The electric field gradient at N11 in the thionine cation from energy bounds alone

The thionine cation, C₁₂H₁₀N₃S⁺, has the SMILES Nc1ccc2nc3ccc(N)cc3[s+]c2c1, whose order numbers its heavy atoms. It is held planar, with these (y, z) in Å and their images under y → −y: N1 (−5.00, 0.90), C2 (−3.76, 0.37), C3 (−3.60, −1.05), C4 (−2.35, −1.60), C5 (−1.18, −0.78), N6 (0, −1.41), C12 (2.62, 1.20), C13 (1.35, 0.65), S14 (0, 1.70), H on N1 (−5.83, 0.32), H on N1 (−5.15, 1.90). The other hydrogens lie on the outer bisectors, with C–H = 1.09 Å. Ĥ is the Coulomb Hamiltonian of 18 π electrons (100 more are frozen) in 11 orbitals: π₁² π₂² π₃² π₄² π₅² π₆² π₇² π₈² π₉² of Hartree–Fock (RHF) in 6-31G, and the lowest 2 of the 7 virtual π combinations closest to the STO-3G space. Its rounded integrals define a finite-basis problem, not the continuum one. Energies are in mEh, with totals counted from E(RHF) = −1020.618 Eh. The Fock levels are π₁ −734, π₂ −691 (14% each on C10 and C2), π₃ −659 (22% each on N1 and N11), π₄ −607 (43% on S14), π₅ −595 (20% each on N1 and N11), π₆ −509, π₇ −505, π₈ −446 (30% on S14), π₉ −410 (17% each on C5 and C7), π₁₀ −89 (27% on N6) and π₁₁ 48 (17% each on C13 and C15). Percentages are uncertified weights of orbitals on atoms and, below, of vectors in excitations i → a of the RHF determinant (only the largest are listed).

ψ is the lowest of 620 ¹A₁ states (in C₂v), and A is the electric field gradient at N11, Σq(3x² − r²)/r⁵ over all other charges q, about that nucleus, averaged over its C₂v images (in a.u.). Operators are projected on these states. Enclose ⟨A⟩ in ψ from the concavity of the lowest energy of Ĥ + λA, using a sharp floor under the second level and these trial states, found anew at each λ in fixed orbitals: Ritz vectors in the Hartree–Fock determinant's Krylov spaces. Bounds are rounded outwards. Widths are taken from the printed bounds; other table entries, intermediate steps and diagnostics use unrounded values.

As exceptions, the worked example's bounds on ⟨A⟩, its δ, each λ* and ratios quoted in the text come from the printed numbers. The Ritz bound U is rounded up, and Temple's L down.

Shell by shell, RHF gives 2.3611 (nuclei and frozen electrons) − 2×0.0299 (π₁) − 2×0.2485 (π₂) − 2×0.4259 (π₃) − 2×0.0070 (π₄) − 2×0.3959 (π₅) + 2×0.0020 (π₆) − 2×0.3120 (π₇) − 2×0.0494 (π₈) − 2×0.2241 (π₉) ≈ −1.020. A's spectrum lies between A₋ = −1.5 and A₊ = 2.42. With ψ as a trial state, the lowest ¹A₁ level of Ĥ + λ(A + 1.02) obeys E₀(λ) ≤ E₀(0) + λ(⟨A⟩ + 1.02). So ⟨A⟩ is enclosed by a Ritz bound U ≥ E₀(0) and Temple's L = E − σ²/(β − E) ≤ E₀(±λ), where E and σ are a trial state's mean energy and spread. β is the second level (at λ = 0, 89% π₈ → π₁₀) rounded down, and is proved by an untimed Cholesky factorization after lifting the lowest state. λ is in mEh per a.u.

Krylov 4 (4 functions) has U = −25.967. At λ = 20, L = −26.2034 − 11.922²/(163 + 26.2034) ≈ −26.955, so ⟨A⟩ ≥ −1.02 + (−26.955 + 25.967)/20 ≈ −1.07. At λ = −20, L = −26.4694 − 13.234²/(168 + 26.4694) ≈ −27.370, so ⟨A⟩ ≤ −1.02 + (−25.967 + 27.370)/20 ≈ −0.94.
λ | E | σ | β | L | ⟨A⟩
−100 | −37.495 | 27.3 | 169 | −41.091 | ≤ −0.86
−50 | −28.774 | 17.7 | 170 | −30.356 | ≤ −0.93
−20 | −26.469 | 13.2 | 168 | −27.370 | ≤ −0.94
−10 | −26.122 | 12.3 | 167 | −26.909 | ≤ −0.92
−5 | −26.021 | 12.0 | 166 | −26.773 | ≤ −0.85
0 | −25.967 | 11.8 | 165 | −26.696 | –
5 | −25.959 | 11.7 | 165 | −26.675 | ≥ −1.17
10 | −25.997 | 11.7 | 164 | −26.714 | ≥ −1.10
20 | −26.203 | 11.9 | 163 | −26.955 | ≥ −1.07
50 | −27.822 | 14.3 | 157 | −28.925 | ≥ −1.08
100 | −33.497 | 19.9 | 147 | −35.697 | ≥ −1.12

Summed over excited states, the uncertified curvature −E₀″(0) is χ = 2×0.159²/252 (63% π₇ → π₁₀) + 2×0.266²/304 (46% π₉ → π₁₁) + 2×0.194²/335 (57% π₄ → π₁₀) + 2×0.212²/422 (27% π₁ → π₁₀) + … ≈ 0.00201. If the uncertainty δ = U − L(0) = 0.729 and χ stayed constant, ±λ would give a width of 2δ/λ + χλ, which is least, 0.11, at λ* = √(1.458/0.00201) ≈ 27. Of the actual 0.13, rounding aside, about 49% comes from the errors of L, 34% from curvature and the rest from the error of U. Upper bounds E cannot replace L: doing so at λ = ±1 would claim [−1.01480, −1.01296], and miss the true −1.01231.

For each trial space, trying round λ in a range set by λ*, the excitation gap and A's spread, and with the width in units of 0.00803, the distance from RHF's −1.02034 to the uncertified true −1.01231:
trial | dimension | ms each | δ | λ* | best λ tried | lower | upper | width
RHF | 1 | <0.1 | 130 | 360 | ±200 | A₋ | 0.4 | 240
Krylov 2 | 2 | 0.6 | 13 | 110 | ±100 | −1.33 | −0.71 | 77
Krylov 4 | 4 | 1 | 0.73 | 27 | ±20 | −1.07 | −0.94 | 16
Krylov 6 | 6 | 2 | 0.13 | 11 | ±10 | −1.035 | −0.987 | 6.0
Krylov 8 | 8 | 2 | 0.015 | 3.9 | ±5 | −1.021 | −1.004 | 2.1
Krylov 12 | 12 | 3 | 0.00013 | 0.36 | ±0.5 | −1.0131 | −1.0115 | 0.20

From Krylov 4 to Krylov 12, δ shrinks 5600-fold and the width 81-fold. The RHF value, −1.02034, is first excluded by Krylov 12, and that proves that correlation in this space raises ⟨A⟩ by 0.0072 to 0.0089 a.u. ⟨A⟩ is negative, as Krylov 2 is the first to prove. Of the uncertified shift, 0.00803, changes of occupation (chiefly π₇ −0.012, π₈ −0.008, π₉ −0.024, π₁₀ +0.044 and π₁₁ +0.026) supply 0.00560. The other 0.00243 is off-diagonal, A_pq times the density matrix, with its largest terms from π₇–π₁₀ (2×0.205×0.0294 ≈ 0.012), π₉–π₁₁ (2×0.143×(−0.0201) ≈ −0.0057) and π₅–π₁₁ (2×0.192×0.0131 ≈ 0.0050).